A ladder of bounds on the lowest ¹Σ⁺, ³Σ⁺ and ³Π levels of LiHeH⁴⁺ (line with spacings R and 5R/4, R = 1.25 bohr)

Two electrons move in the continuum around fixed nuclei: Li, H and He lie on a line in that order, with spacings R and 5R/4, where R = 1.25. In atomic units Ĥ = h₁ + h₂ + 1/r₁₂, with h = −∇²/2 − 3/r_Li − 1/r_H − 2/r_He. Energies omit the nuclear repulsion, 3/1.25 + 2/1.563 + 6/2.813 ≈ 5.813. The point group is C∞v, of whose rotations about the z axis only multiples of 45° are used to sort the states. In each of the sectors ¹Σ⁺ (totally symmetric), ³Σ⁺ and ³Π (transforming like x), the levels are E₀ ≤ E₁ ≤ …, with each multiplet counted once. Enclose E₀.

Bounds are rounded outwards (lower ones and ρ down, upper ones up). Percentage gaps come from the printed numbers.

The simplest bound unites the centres. With the hydrogen-like g_A = −∇²/2 − 6/r_A, h = (1/2)g_Li + (1/6)g_H + (1/3)g_He, so dropping the repulsion and filling each g's shells gives at least −36 for singlets (1s²) and −22.5 for triplets (1s 2s). The states of h below −0.87 are counted by the eigenvalues above 1 of its Birman–Schwinger kernel. Expanding that in 1950 Sturmians, with a bound on the rest, shows that eigenvalue number 29 is at most 0.98, so there are only 28: 10×σ + 5×π + 3×δ + φ. Gaussian orbitals |i⟩ approximate those, and 3×π + 6×σ + δ more allow for correlation. Bounds on their residuals prove h ≥ Σ eᵢ|i⟩⟨i| − 0.87(1 − P), where P projects on all 42. These are the main ones used below, with their radius about the centre of charge, their mean inverse distance from each kind of centre (which shows where they sit) and their e:

orbital | √⟨r²⟩ | ⟨1/r_Li⟩ | ⟨1/r_H⟩ | ⟨1/r_He⟩ | e
1σ | 1.24 | 2.96 | 0.85 | 0.36 | −6.039
2σ | 1.55 | 0.50 | 0.95 | 1.63 | −3.871
3σ | 1.41 | 0.82 | 1.25 | 1.07 | −3.099
1π | 1.69 | 0.78 | 0.71 | 0.42 | −2.490
4σ | 2.4 | 0.81 | 0.51 | 0.31 | −2.132
2π | 2.2 | 0.51 | 0.55 | 0.59 | −1.874
5σ | 2.7 | 0.45 | 0.55 | 0.50 | −1.710
3π | 3.3 | 0.41 | 0.43 | 0.31 | −1.340
4π | 3.0 | 0.42 | 0.40 | 0.44 | −1.234

¹Σ⁺ has 16·17/2 (σ⊗σ) + 8·9/2 (π⊗π) + 4·5/2 (δ⊗δ) + 1·2/2 (φ⊗φ) = 183 configurations. ³Σ⁺ has 16·15/2 (σ⊗σ) + 8·7/2 (π⊗π) + 4·3/2 (δ⊗δ) = 154 configurations. ³Π has 16·8 (σ⊗π) + 8·4 (π⊗δ) + 4·1 (δ⊗φ) = 164 configurations. Without repulsion a configuration has its bare energy, the sum of its e. A state with an electron outside P is only known to lie above −6.039 − 0.87 = −6.909, a ceiling on every bound from these orbitals. Bazley's projection restores part of the repulsion: by Cauchy–Schwarz, 1/r₁₂ is at least the operator that is (Q r₁₂ Q)⁻¹ on a set Q of configurations and 0 elsewhere, so that replacement lowers every level.

Alone in Q, a configuration is lifted by 1/⟨r₁₂⟩, which is less than its true ⟨1/r₁₂⟩, while the others stay at their bare energies. The lowest few are:

sector | configuration | bare | ⟨r₁₂⟩ | bare + 1/⟨r₁₂⟩ | ⟨1/r₁₂⟩
¹Σ⁺ | (1σ)² | −6.039 − 6.039 = −12.078 | 0.7411 | −10.73 | 1.85
¹Σ⁺ | 1σ 2σ | −6.039 − 3.871 = −9.910 | 2.395 | −9.49 | 0.515
¹Σ⁺ | 1σ 3σ | −6.039 − 3.099 = −9.138 | 1.822 | −8.59 | 0.833
¹Σ⁺ | 1σ 4σ | −6.039 − 2.132 = −8.171 | 1.807 | −7.62 | 0.773
³Σ⁺ | 1σ 2σ | −6.039 − 3.871 = −9.910 | 2.430 | −9.50 | 0.466
³Σ⁺ | 1σ 3σ | −6.039 − 3.099 = −9.138 | 1.923 | −8.62 | 0.660
³Σ⁺ | 1σ 4σ | −6.039 − 2.132 = −8.171 | 1.854 | −7.63 | 0.641
³Σ⁺ | 1σ 5σ | −6.039 − 1.710 = −7.749 | 2.877 | −7.40 | 0.434
³Π | 1σ 1π | −6.039 − 2.490 = −8.529 | 1.694 | −7.94 | 0.709
³Π | 1σ 2π | −6.039 − 1.874 = −7.913 | 2.560 | −7.52 | 0.482
³Π | 1σ 3π | −6.039 − 1.340 = −7.379 | 3.061 | −7.05 | 0.405
³Π | 1σ 4π | −6.039 − 1.234 = −7.273 | 3.127 | −6.95 | 0.400

With Q made of all configurations of the lowest orbitals (30 s in all), each sector's first two levels are bounded as follows:

orbitals | size of Q in ¹Σ⁺ | E₀ ≥ | E₁ ≥ | size of Q in ³Σ⁺ | E₀ ≥ | E₁ ≥ | size of Q in ³Π | E₀ ≥ | E₁ ≥
1 | 1 | −10.729 | −9.910 | 0 | −9.910 | −9.138 | 0 | −8.529 | −7.913
2 | 3 | −10.722 | −9.484 | 1 | −9.499 | −9.138 | 0 | −8.529 | −7.913
3 | 6 | −10.701 | −9.465 | 3 | −9.483 | −8.557 | 0 | −8.529 | −7.913
5 | 7 | −10.698 | −9.465 | 3 | −9.483 | −8.557 | 3 | −7.939 | −7.913
8 | 13 | −10.671 | −9.463 | 7 | −9.482 | −8.551 | 8 | −7.932 | −7.483
12 | 25 | −10.662 | −9.461 | 16 | −9.479 | −8.531 | 14 | −7.930 | −7.482
18 | 47 | −10.653 | −9.460 | 34 | −9.479 | −8.527 | 36 | −7.919 | −7.473
28 | 77 | −10.648 | −9.459 | 58 | −9.478 | −8.522 | 68 | −7.918 | −7.465
36 | 121 | −10.600 | −9.457 | 97 | −9.477 | −8.514 | 123 | −7.902 | −7.450
42 | 183 | −10.515 | −9.451 | 154 | −9.474 | −8.492 | 164 | −7.897 | −7.446

For a normalized ψ of K symmetrized correlated Gaussians, λ = ⟨Ĥ⟩ is an upper bound and r = (Ĥ − λ)ψ is the residual. If λ < ρ ≤ E₁, then (Ĥ − E₀)(Ĥ − ρ) ≥ 0, which gives Temple's E₀ ≥ λ − ‖r‖²/(ρ − λ). Even with half its kinetic energy, h is certified to stay above −12. So with T the electrons' kinetic energy and any s > 0, Ĥ + c ≥ (T + s)/2 for c = 24 + s/2. Dividing the product by Ĥ + c discounts the residual's short wavelengths, and gives the weighted bound E₀ ≥ λ − μ(ρ + c)/(ρ − λ) for a certified μ ≥ 2⟨r|(T + s)⁻¹|r⟩. Both norms are rounded up far enough to cover the rounding of λ.

¹Σ⁺ has ρ = −9.451, s = 5 and c = 26.5:

K | λ | ‖r‖² | μ | Temple's bound | weighted bound | seconds
4 | −10.316 | 23.0 | 0.132 | −37.0 | −12.918 | 0.06
8 | −10.371 | 13.4 | 0.0363 | −25.0 | −11.044 | 0.1
16 | −10.387 | 7.74 | 0.00879 | −18.66 | −10.548 | 0.3
32 | −10.3920 | 3.62 | 0.00160 | −14.24 | −10.4210 | 0.7
64 | −10.39260 | 1.37 | 0.000165 | −11.85 | −10.39559 | 2.2
128 | −10.392668 | 0.583 | 1.31×10⁻⁵ | −11.012 | −10.392906 | 7.5
256 | −10.3926728 | 0.303 | 1.32×10⁻⁶ | −10.715 | −10.3926967 | 24

In the last row ρ − λ = 0.9416728, so the weighted bound subtracts 1.32×10⁻⁶·17.049/0.9416728 ≤ 0.0000239.

³Σ⁺ has ρ = −8.492, s = 5 and c = 26.5:

K | λ | ‖r‖² | μ | Temple's bound | weighted bound | seconds
4 | −9.318 | 20.8 | 0.210 | −34.5 | −13.897 | 0.06
8 | −9.426 | 15.4 | 0.0782 | −26.0 | −10.934 | 0.1
16 | −9.459 | 8.13 | 0.0192 | −17.87 | −9.817 | 0.3
32 | −9.4675 | 3.94 | 0.00332 | −13.51 | −9.5288 | 0.6
64 | −9.46891 | 1.71 | 0.000382 | −11.22 | −9.47596 | 1.6
128 | −9.469063 | 0.638 | 2.93×10⁻⁵ | −10.123 | −9.469604 | 5.6
256 | −9.4690734 | 0.283 | 3.19×10⁻⁶ | −9.759 | −9.4691322 | 22

In the last row ρ − λ = 0.9770734, so the weighted bound subtracts 3.19×10⁻⁶·18.008/0.9770734 ≤ 0.0000588.

³Π has ρ = −7.446, s = 5 and c = 26.5 (its Gaussians also reach ³Φ, which Bazley's bound puts above −6.909):

K | λ | ‖r‖² | μ | Temple's bound | weighted bound | seconds
4 | −7.799 | 16.4 | 0.108 | −54.3 | −13.629 | 0.09
8 | −7.858 | 10.8 | 0.0444 | −34.1 | −9.912 | 0.2
16 | −7.882 | 6.17 | 0.0112 | −22.1 | −8.372 | 0.5
32 | −7.8877 | 3.15 | 0.00192 | −15.02 | −7.9706 | 1.2
64 | −7.8885 | 1.41 | 0.000336 | −11.08 | −7.9030 | 3.2
128 | −7.88866 | 0.600 | 8.07×10⁻⁵ | −9.25 | −7.89214 | 9.6
256 | −7.88868 | 0.494 | 2.35×10⁻⁵ | −9.01 | −7.88970 | 35

In the last row ρ − λ = 0.44268, so the weighted bound subtracts 2.35×10⁻⁵·19.054/0.44268 ≤ 0.00102.

Here are the lower bounds together. In brackets is each one's gap to the best upper bound, relative to the ionization energy (the ion's ground energy, from a separate trial function, less this level's upper bound: −6.038 + 10.392 = 4.354 for ¹Σ⁺, −6.038 + 9.469 = 3.431 for ³Σ⁺, −6.038 + 7.888 = 1.850 for ³Π).

method | ¹Σ⁺ | ³Σ⁺ | ³Π
united centres | −36 (588%) | −22.5 (380%) | −22.5 (790%)
bare | −12.078 (39%) | −9.910 (13%) | −8.529 (35%)
Bazley, one configuration | −10.729 (7.7%) | −9.499 (0.87%) | −7.939 (2.7%)
Bazley, 42 orbitals | −10.515 (2.8%) | −9.474 (0.14%) | −7.897 (0.45%)
Temple | −10.715 (7.4%) | −9.759 (8.5%) | −9.01 (61%)
weighted | −10.3926967 (0.00055%) | −9.4691322 (0.0017%) | −7.88970 (0.055%)
E₀ ∈ | [−10.3926967, −10.3926728] | [−9.4691322, −9.4690734] | [−7.88970, −7.88868]

³Σ⁺ − ¹Σ⁺ is in [0.9235406, 0.9236233], and the first row whose bound on ³Σ⁺ proves that order is "bare". ³Π − ¹Σ⁺ is in [2.5029728, 2.5040167], and the first row whose bound on ³Π proves that order is "bare". Adding at least 5.813 for the centres puts ¹Σ⁺ above −4.580, at least 2.642 above separated ground-state Li⁺ + He²⁺ + H⁺ (at most −(3 − 5/16)² ≤ −7.222, by a screened 1s² trial function). Adding at least 5.813 for the centres puts ³Σ⁺ above −3.657, at least 2.843 above separated ground-state Li²⁺ + He⁺ + H⁺ (−9/2 − 2 = −6.5). The lowest triplet is ³Σ⁺, as the same methods give ³Π ≥ −7.88970, ³Δ ≥ −7.134 and at least −6.909 in every other sector. The last trial functions have these means, which are not bounds (Σ runs over the electrons, and equivalent centres are averaged):

state | kinetic energy | r₁₂ | 1/r₁₂ | Σ1/r_Li | Σ1/r_H | Σ1/r_He
¹Σ⁺ | 7.086 | 0.902 | 1.513 | 5.239 | 1.767 | 0.754
³Σ⁺ | 6.346 | 2.62 | 0.416 | 3.403 | 1.650 | 2.185
³Π | 5.401 | 2.11 | 0.567 | 3.547 | 1.512 | 0.851